Magnetization steps of spins 1/2 and 3/2 on a sawtooth ring of 5 triangles

Sites 1, 3, 5, 7, 9 have spin s = 3/2; sites 2, 4, 6, 8, 10 have spin s = 1/2. H = Σ J Sᵢ·Sⱼ over 15 bonds:
J = 2 on 1–2, 1–10, 2–3, 3–4, 4–5, 5–6, 6–7, 7–8, 8–9, 9–10
J = 1 on 1–3, 1–9, 3–5, 5–7, 7–9
Bound the lowest energy E(S) of each total spin. With M the total Sᶻ, which M are provably the ground state's in H − hM?

Bounds on E(S) are rounded outwards (lower ones down, upper ones up). Gaps, steps and percentages come from the printed numbers.

The polarized state has E(10) = 10×1.5 + 5×2.25 = 26.25. A magnon Σ uᵢS⁻ᵢ lowers this by ε if εuᵢ = Σⱼ J sⱼ(uᵢ − uⱼ). Here Σⱼ J sⱼ is 5 on {1,3,5,7,9} and 6 on {2,4,6,8,10}, which leads to ε(ε − 8)⁵(ε² − (15/2)ε + 45/4)² = 0. The largest ε is 8 (5-fold). With each spin split into 2s spins 1/2, magnons are bosons whose hard cores and SᶻSᶻ repulsion (J > 0) only raise the energy, so E(10 − k) ≥ 26.25 − 8k, and ε is the saturation field. A mode with this ε has u = 2 on {1} and −3 on {2,10}, and 0 elsewhere. Another lives on {4,5,6}. No bond joins these sets, so the bound is attained for k ≤ 2, and M jumps by at least 2 at h = 8.

For S = 5, split H − 4.5M into solvable pieces, whose minima add up to a lower bound. S(A) sums the spins on the sites A, and a ⊗ b → c gives the sizes of two spins and of their sum. M′ is a piece's own M:
  S₁·S(2,10) − 1.5M′ is least at 3/2 ⊗ 1 → 1/2: −2.5 − 1.5×(1/2) = −3.25; likewise S₃·S(2,4), S₅·S(4,6), S₇·S(6,8) and S₉·S(8,10)
  0.5 S(1,2,3)² − 1.5M′ is least at spin 1/2: 0.5×0.75 − 1.5×(1/2) = −0.375; likewise S(1,9,10)², S(3,4,5)², S(5,6,7)² and S(7,8,9)²
Bonds in several pieces get their full J: 2×1 = 2 on 1–2 (and bonds equivalent by symmetry). The pieces' fields total 3×1.5 = 4.5 on every site. Subtract the squares' s(s+1) terms, 20.625. The sum is −5×3.25 − 5×0.375 − 20.625 = −38.75, so at M = S, E(S) ≥ −38.75 + 4.5S.

A moment bound minimizes ⟨H⟩ requiring only ⟨O†O⟩ ≥ 0 for spin polynomials O of a given degree (at degree 3, scalars and vectors on connected sites), and that S² acts as S(S+1) in the moments used. From degree 2 it also uses two facts about a sector's lowest state: ⟨[H, Sᵢ·Sⱼ×Sₖ]⟩ = 0, and ⟨[O, [H, O]]⟩ ≥ 0 for O = Σ c Sᵢ·Sⱼ. At S = 5 the sizes are 7 (<0.1 s), 103 (0.1 s) and 415 (0.3 s) moments. Certified bounds on E(S), with the pieces retuned for each S:
S | multiplets | magnons ≥ | pieces ≥ | degree 1 ≥ | degree 2 ≥ | degree 3 ≥ | trial ≤
9 | 9 | 18.250 | 16.750 | 9.749 | 17.503 | 18.192 | 18.250
8 | 40 | 10.250 | 7.250 | 2.549 | 9.382 | 10.152 | 10.250
7 | 120 | 2.250 | −1.250 | −3.851 | 1.992 | 2.440 | 2.545
6 | 275 | −5.750 | −8.750 | −9.451 | −4.558 | −4.098 | −3.847
5 | 507 | −13.750 | −16.250 | −14.251 | −10.021 | −9.831 | −9.770
4 | 768 | −21.750 | −20.750 | −18.251 | −14.067 | −13.766 | −13.284
3 | 960 | −29.750 | −25.250 | −21.451 | −17.176 | −16.817 | −16.389
2 | 970 | −37.750 | −28.750 | −23.851 | −19.252 | −18.835 | −18.263
1 | 730 | −45.750 | −28.750 | −25.451 | −20.369 | −19.851 | −19.332
0 | 272 | −53.750 | −28.750 | −26.251 | −20.703 | −20.135 | −19.918

Relative to the spectrum's width, about 26.25 + 19.918 = 46.168, the worst gaps to the trial energies are 73% for magnons (at S = 0), 23% for pieces (at S = 2), 18% for degree 1 (at S = 9), 2.2% for degree 2 (at S = 1) and 1.2% for degree 3 (at S = 2).

M = S is lowest wherever its trial energy − hS is below the lower bound − hS′ of every other spin S′. That proves these steps below saturation:
  M = 0 between h = 0 and −19.851 + 19.918 = 0.067
  M = 3 between h = −16.389 + 18.835 = 2.446 and −13.766 + 16.389 = 2.623
  M = 5 between h = −9.77 + 13.766 = 3.996 and −4.098 + 9.77 = 5.672
  M = 6 between h = −3.847 + 9.831 = 5.984 and 2.44 + 3.847 = 6.287
  M = 7 between h = 2.545 + 4.098 = 6.643 and 10.25 − 2.545 = 7.705
  M = 8 between h = 10.25 − 2.44 = 7.81 and 18.25 − 10.25 = 8
The widest of these, at 1/2 of the full M, spans 21% of the saturation field. The table leaves M = 1, 2 and 4 undecided.